Bounds on the spin states of a ligand-centred triangle of three spin-1/2 ions, with a hole

The cluster has five orbitals and six electrons, with model parameters in eV:
- ions A, B and C: orbital d₁ at ε = −3; U = 5
- ligand L: orbitals x and y at ε = 0; no interaction
Each atom has Σ εᵢnᵢ + U Σ nᵢ↑nᵢ↓. The hopping −t Σσ (c†ᵢσ cⱼσ + h.c.) has t = 1.5 for A(d₁)–L(x); t = −0.75 for B(d₁)–L(x) and C(d₁)–L(x); t = 1.3 for B(d₁)–L(y); t = −1.3 for C(d₁)–L(y).

E(S) is this finite model's lowest energy with total spin S, measured from −9 eV, the rounded minimum without hopping. Which spin is lowest, and how much of the Hilbert space does a proof need?

Bounds are rounded outwards (lower ones down, upper ones up, after a tiny safety margin that can shift even round values). Differences and percentages come from the printed numbers.

Write n(s) for an atom with n electrons and spin s. The atomic multiplets used below are
- A, B and C: 0(0) at 0; 1(1/2) at −3; 2(0) at −1
- L: 0 for any filling

Sort the states of spin S into classes by the multiplet on each atom, merging classes that differ by a symmetry of the bond pattern. If a state's parts have lengths xₖ, then ⟨H⟩ ≥ Σ fₖxₖ² − 2Σ τₖₗxₖxₗ, where fₖ is class k's atomic energy and τₖₗ, for l < k, is the norm of the hopping between two classes. So this comparison matrix's lowest eigenvalue bounds E(S) from below. The matrix has nine classes for S = 0, seven classes for S = 1 and two classes for S = 2.

class | A B C L | f | τ to earlier rows, S = 0 | τ to earlier rows, S = 1 | τ to earlier rows, S = 2 | x² at the bound, S = 0 | true weight
1 | 1(1/2) 1(1/2) 1(1/2) 3(1/2) | 0 | – | – | – | 0.298 | 0.321
2 | 2(0) 1(1/2) 1(1/2) 2(0) | 2 | 2.60 to 1 | 2.64 to 1 | no such state | 0.177 | 0.161
3 | 2(0) 1(1/2) 1(1/2) 2(1) | 2 | 1.84 to 1 | 1.84 to 1 | 1.84 to 1 | 0.191 | 0.201
4 | 1(1/2) 1(1/2) 0(0) 4(0) | 3 | 2.60 to 1 | 2.37 to 1 | no such state | 0.072 | 0.071
5 | 2(0) 2(0) 1(1/2) 1(1/2) | 4 | 2.37 to 2, 3.18 to 3 | 2.25 to 2, 2.60 to 3 | no such state | 0.127 | 0.135
6 | 2(0) 1(1/2) 0(0) 3(1/2) | 5 | 1.84 to 2, 2.60 to 3, 2.12 to 4 | 1.84 to 2, 2.12 to 3, 2.12 to 4 | no such state | 0.097 | 0.074
7 | 2(0) 2(0) 2(0) 0(0) | 6 | 3.68 to 5 | no such state | no such state | 0.015 | 0.017
8 | 2(0) 2(0) 0(0) 2(0) | 7 | 2.12 to 5, 2.60 to 6 | no such state | no such state | 0.018 | 0.017
9 | 2(0) 2(0) 0(0) 2(1) | 7 | no such state | 1.50 to 5, 2.12 to 6 | no such state | – | –
10 | 2(0) 0(0) 0(0) 4(0) | 8 | 3.00 to 6 | no such state | no such state | 0.005 | 0.003

With their entries unrounded, the matrices' lowest eigenvalues are at least −4.752, −4.137 and −1.093. Next, keep all states below a cut in f. Alone they give an upper bound. Keeping their coupling to the rest, whose own block is replaced by floors from its comparison matrix, gives a lower bound. For S = 0 the cuts keep 4, 16 and 37 of 50 states. The last row is a verified diagonalization, and the others took 0.1 s in all.

method | E(0) | E(1) | E(2)
classes by charge alone | ≥ −4.725 | ≥ −3.734 | ≥ −1.093
classes by multiplet | ≥ −4.752 | ≥ −4.137 | ≥ −1.093
cut at 1 eV | [−4.752, 0.001] | [−4.137, 0.001] | [−1.093, 0.001]
cut at 3 eV | [−4.752, −2.336] | [−3.783, −2.163] | [−1.093, −1.092]
cut at 6 eV | [−4.491, −4.161] | [−3.552, −3.522] | [−1.093, −1.092]
all states | [−4.4908, −4.4907] | [−3.5520, −3.5519] | [−1.0929, −1.0928]

For S = 0 the multiplet bound misses the last row's upper end by 0.2613 eV, or 5.8% of |E(0)|, which measures the gain from hopping. Making the true state's couplings between classes all negative changes nothing, so the slack comes from its parts not attaining the norms and floors. Finer classes needn't help: for S = 0 and 1, splitting the charge classes by multiplet lowers the bound. The ground state is a singlet, and the triplet is 938.7 to 938.9 meV higher. Given its upper bound, the rows down to classes by charge alone already exclude the other spins shown.

With every hopping scaled, the bound by multiplet and a numerical eigenvector give these brackets.

factor | E(0) | E(1) | E(2) | width/|E(0)|
0.25 | [−0.4360, −0.4267] | [−0.414, −0.366] | [−0.10057, −0.10056] | 2.2%
0.5 | [−1.561, −1.490] | [−1.425, −1.239] | [−0.35831, −0.35830] | 4.8%
1.5 | [−8.346, −7.901] | [−7.133, −6.112] | [−1.93343, −1.93342] | 5.6%
2 | [−12.060, −11.441] | [−10.219, −8.759] | [−2.81052, −2.81051] | 5.4%